Density-matrix bounds for HBP⁻ as P–B–H bends, (6e, 5o)

The model geometry is linear, with these bond lengths in Å: B–P 1.68; B–H 1.21. From there the angle P–B–H is set to θ = 90°, 105°, 120°, 135°, 150°, 165° and 180°. At each point H is the Coulomb Hamiltonian of 6 electrons in the 5 natural orbitals of a ¹A′ CASSCF/cc-pVDZ solution, with 8 inner orbitals (7 a′, 1 a″) kept full. This finite model is defined by its integrals in double precision, and its lower bounds say nothing about the continuum.

Orbitals at 165° (Cs labels; main atomic weights):
1 (a′): on P; P 3p 52%, P 3s 35%
2 (a″): π(B–P); P 3p 62%, B 2p 37%
3 (a′): in-plane π(B–P); P 3p 60%, B 2p 35%
4 (a′): in-plane π*(B–P); B 2p 56%, P 3p 38%
5 (a″): π*(B–P); B 2p 59%, P 3p 37%

E(θ) is H's lowest singlet eigenvalue, in millihartree (mEh) from −365.968 hartree. The correlation energy will mean its depth below the restricted Hartree–Fock solution of H that is reached from Φ, the closed-shell determinant of these orbitals with most weight in that state. How do the lower bounds hold up along this path, and do MP2 or coupled cluster fall below them?

Energy bounds are rounded outwards (lower ones down, upper ones up), and MP2, CCSD and CCSD(T) energies towards E. The bounds' gaps, and the percentages that follow, come from the printed numbers.

⟨H⟩ is linear in the one- and two-electron density matrices (the moments), so its minimum under conditions that every state obeys is a lower bound, here certified in interval arithmetic. The minimizing moments are called the optimum. With annihilators a, occupations n = a†a and their total N, ⟨B†B⟩ ≥ 0 for any linear combination B of monomials aa (D), a†a† (Q) or a†a (G). For aaa (T1) or a†aa (T2), the three-electron terms cancel in ⟨B†B + BB†⟩ ≥ 0. The moments are spin-invariant, and obey the sum rules ⟨X(N − 6)⟩ = ⟨XS_z⟩ = 0 for X = 1 or a†a.

Full CI gives the trial state Ψ (¹A′), which is numerically exact, so the gaps below are the lower bounds' own slack.
θ | natural occupations | weight of Φ | correlation energy | E ≤
90° | 1.99 1.93 1.82 0.18 0.08 | 0.88 | 65.4 | 17.810
105° | 1.99 1.93 1.84 0.17 0.08 | 0.88 | 66.6 | −4.069
120° | 1.99 1.93 1.87 0.14 0.08 | 0.90 | 63.4 | −22.462
135° | 1.99 1.93 1.89 0.11 0.07 | 0.91 | 59.3 | −36.897
150° | 1.99 1.93 1.91 0.09 0.07 | 0.92 | 55.5 | −47.148
165° | 1.99 1.93 1.93 0.08 0.07 | 0.93 | 52.6 | −53.125
180° | 1.99 1.94 1.94 0.07 0.07 | 0.93 | 51.4 | −55.015

Lower bounds, with each gap as a share of the correlation energy:
θ | DQ | DQG | DQG+T1 | DQG+T1+T2
90° | −130.3 (226%) | 13.23 (7.0%) | 15.925 (2.9%) | 17.455 (0.54%)
105° | −151.4 (221%) | −8.27 (6.3%) | −6.019 (2.9%) | −4.551 (0.72%)
120° | −165.0 (225%) | −26.14 (5.8%) | −24.388 (3.0%) | −22.999 (0.85%)
135° | −173.0 (230%) | −40.03 (5.3%) | −38.714 (3.1%) | −37.436 (0.91%)
150° | −176.2 (233%) | −49.79 (4.8%) | −48.813 (3.0%) | −47.669 (0.94%)
165° | −175.9 (233%) | −55.37 (4.3%) | −54.646 (2.9%) | −53.626 (0.95%)
180° | −174.8 (233%) | −57.03 (3.9%) | −56.468 (2.8%) | −55.507 (0.96%)
mean seconds | 0.03 | 0.06 | 0.09 | 0.3

Next is the DQG optimum, uncertified. An eigenvalue is the least value of a condition's mean square over B with coefficients of norm 1 (– if above −10⁻⁵).
θ | DQG gap | largest difference from Ψ's occupations | T1 eigenvalue | T2 eigenvalue | gap closed by T1
90° | 4.58 | 0.014 | −0.013 | −0.019 | 59%
105° | 4.201 | 0.017 | −0.011 | −0.017 | 54%
120° | 3.678 | 0.016 | −0.0085 | −0.014 | 48%
135° | 3.133 | 0.014 | −0.0070 | −0.012 | 42%
150° | 2.642 | 0.012 | −0.0063 | −0.010 | 37%
165° | 2.245 | 0.0089 | −0.0057 | −0.0087 | 32%
180° | 2.015 | 0.0073 | −0.0056 | −0.0073 | 28%

At 90°, where the DQG gap is largest in mEh, Ψ has the leading weights |22200⟩ 0.877, |22020⟩ 0.066, |21111⟩ 0.029 (digits are occupations of that point's natural orbitals, in order). The DQG optimum violates T2, for example on orbitals 2 [π(B–P)], 3 [in-plane π(B–P)] and 5 [π*(B–P)]. Take B₁ = a†₅↓a₅↑a₂↑ and B₂ = a†₃↓a₃↑a₂↑ (braces are anticommutators).
rounded mean of | Ψ | DQG
{B₁†, B₁} = n₂↑n₅↑(1−n₅↓) + (1−n₂↑)(1−n₅↑)n₅↓ = n₅↓ + n₂↑n₅↑ − n₂↑n₅↓ − n₅↑n₅↓ | 0.008 | 0.005
{B₂†, B₂} = n₂↑n₃↑(1−n₃↓) + (1−n₂↑)(1−n₃↑)n₃↓ | 0.003 | −0.002
{B₁†, B₂} = [n₂↑ + (1−n₂↑)]a†₃↓a†₅↑a₅↓a₃↑ = a†₃↓a†₅↑a₅↓a₃↑ | 0.004 | 0.008
The last column's −0.002 for B₂ is already impossible, and the cross term makes it worse. For B = B₁ − B₂, ⟨B†B + BB†⟩ = 0.005 − 0.002 − 2×0.008 = −0.013, against 0.003 in Ψ. Alone, this 2×2 block gives E ≥ 13.85, closing 14% of the gap.

That optimum also violates T1, for example on orbitals 3 [in-plane π(B–P)], 4 [in-plane π*(B–P)] and 5 [π*(B–P)]. Take B₁ = a₅↓a₄↑a₃↑ and B₂ = a₅↑a₄↑a₃↓.
rounded mean of | Ψ | DQG
{B₁†, B₁} = n₃↑n₄↑n₅↓ + (1−n₃↑)(1−n₄↑)(1−n₅↓) = 1 − n₃↑ − n₄↑ − n₅↓ + n₃↑n₄↑ + n₃↑n₅↓ + n₄↑n₅↓ | 0.008 | 0.006
{B₂†, B₂} = n₃↓n₄↑n₅↑ + (1−n₃↓)(1−n₄↑)(1−n₅↑) | 0.003 | 0.000
{B₁†, B₂} = [n₄↑ + (1−n₄↑)]a†₃↑a†₅↓a₅↑a₃↓ = a†₃↑a†₅↓a₅↑a₃↓ | 0.004 | 0.008
In the last column B₂ has a mean square of about zero, which by Cauchy–Schwarz leaves no room for such a cross term. For B = B₁ − B₂, ⟨B†B + BB†⟩ = 0.006 + 0.000 − 2×0.008 = −0.010, against 0.003 in Ψ. Alone, this 2×2 block gives E ≥ 13.65, closing 9.2% of the gap.

At 165°, Ψ has the leading weights |22200⟩ 0.928, |21111⟩ 0.024, |22020⟩ 0.021. The DQG optimum violates T2, for example on orbitals 2 [π(B–P)], 3 [in-plane π(B–P)], 4 [in-plane π*(B–P)] and 5 [π*(B–P)]. Take B₁ = a†₅↓a₄↓a₄↑ and B₂ = a†₂↓a₄↓a₃↑.
rounded mean of | Ψ | DQG
{B₁†, B₁} = n₄↑n₄↓(1−n₅↓) + (1−n₄↑)(1−n₄↓)n₅↓ = n₅↓ + n₄↑n₄↓ − n₄↑n₅↓ − n₄↓n₅↓ | 0.0456 | 0.0486
{B₂†, B₂} = (1−n₂↓)n₃↑n₄↓ + n₂↓(1−n₃↑)(1−n₄↓) | 0.0069 | 0.0039
{B₁†, B₂} = [n₄↓ + (1−n₄↓)]a†₂↓a†₄↑a₅↓a₃↑ = a†₂↓a†₄↑a₅↓a₃↑ | 0.0152 | 0.0176
In the last column the cross term's size exceeds the Cauchy–Schwarz limit √(0.0486×0.0039) = 0.0138. For B = B₁ − 3B₂, ⟨B†B + BB†⟩ = 0.0486 + 9×0.0039 − 6×0.0176 = −0.0219, against 0.0165 in Ψ. Alone, this 2×2 block gives E ≥ −55.34, closing 1.3% of the gap.

That optimum also violates T1, for example on orbitals 1 [on P], 3 [in-plane π(B–P)] and 4 [in-plane π*(B–P)]. Take B₁ = a₄↑a₁↓a₁↑ and B₂ = a₄↑a₃↓a₃↑.
rounded mean of | Ψ | DQG
{B₁†, B₁} = n₁↑n₁↓n₄↑ + (1−n₁↑)(1−n₁↓)(1−n₄↑) = 1 − n₁↑ − n₁↓ − n₄↑ + n₁↑n₁↓ + n₁↑n₄↑ + n₁↓n₄↑ | 0.0376 | 0.0401
{B₂†, B₂} = n₃↑n₃↓n₄↑ + (1−n₃↑)(1−n₃↓)(1−n₄↑) | 0.0034 | 0.0012
{B₁†, B₂} = [n₄↑ + (1−n₄↑)]a†₁↑a†₁↓a₃↓a₃↑ = a†₁↑a†₁↓a₃↓a₃↑ | 0.0086 | 0.0096
In the last column the cross term's size exceeds the Cauchy–Schwarz limit √(0.0401×0.0012) = 0.0069. For B = B₁ − 3B₂, ⟨B†B + BB†⟩ = 0.0401 + 9×0.0012 − 6×0.0096 = −0.0067, against 0.0166 in Ψ. Alone, this 2×2 block gains next to nothing.

At 180°, Ψ has the leading weights |22200⟩ 0.931, |21111⟩ 0.024, |20220⟩ 0.018. The DQG optimum violates T2, for example on orbitals 2, 3 [π(B–P)] and 4, 5 [π*(B–P)]. Take B₁ = a†₄↓a₅↓a₅↑ and B₂ = a†₂↓a₅↓a₃↑.
rounded mean of | Ψ | DQG
{B₁†, B₁} = (1−n₄↓)n₅↑n₅↓ + n₄↓(1−n₅↑)(1−n₅↓) = n₄↓ − n₄↓n₅↑ − n₄↓n₅↓ + n₅↑n₅↓ | 0.0435 | 0.0447
{B₂†, B₂} = (1−n₂↓)n₃↑n₅↓ + n₂↓(1−n₃↑)(1−n₅↓) | 0.0069 | 0.0040
{B₁†, B₂} = [n₅↓ + (1−n₅↓)]a†₂↓a†₅↑a₄↓a₃↑ = a†₂↓a†₅↑a₄↓a₃↑ | −0.0152 | −0.0173
In the last column the cross term's size exceeds the Cauchy–Schwarz limit √(0.0447×0.0040) = 0.0134. For B = B₁ + 2B₂, ⟨B†B + BB†⟩ = 0.0447 + 4×0.0040 − 4×0.0173 = −0.0085, against 0.0103 in Ψ. Alone, this 2×2 block, the better of two tried, gives E ≥ −57.003, closing 1.3% of the gap.

MP2, CCSD (iterated from the CISD amplitudes) and CCSD(T) are floating-point values for the same H, on the restricted Hartree–Fock solution that Φ relaxes to.
θ | HOMO–LUMO gap (hartree) | MP2 | CCSD | CCSD(T)
90° | 0.37 | 41.0 | 19.61 | 18.51
105° | 0.37 | 16.1 | −2.86 | −3.43
120° | 0.40 | −5.3 | −21.43 | −21.85
135° | 0.42 | −21.9 | −35.92 | −36.33
150° | 0.45 | −33.7 | −46.23 | −46.63
165° | 0.47 | −40.6 | −52.27 | −52.65
180° | 0.47 | −42.9 | −54.19 | −54.56
All the values shown lie above the upper bounds, and so above E.

One point's lower bound and another's upper bound enclose E(90°) − E(180°), which the trial energies put at 72.825.
conditions | at least | at most | width over that
DQG | 13.23 − (−55.015) = 68.245 | 17.810 − (−57.03) = 74.84 | 9.1%
DQG+T1 | 15.925 − (−55.015) = 70.94 | 17.810 − (−56.468) = 74.278 | 4.6%
DQG+T1+T2 | 17.455 − (−55.015) = 72.47 | 17.810 − (−55.507) = 73.317 | 1.2%
DQG+T1 proves that 180° is the lowest of these points in this orbital space, whereas DQG cannot rule out 165°.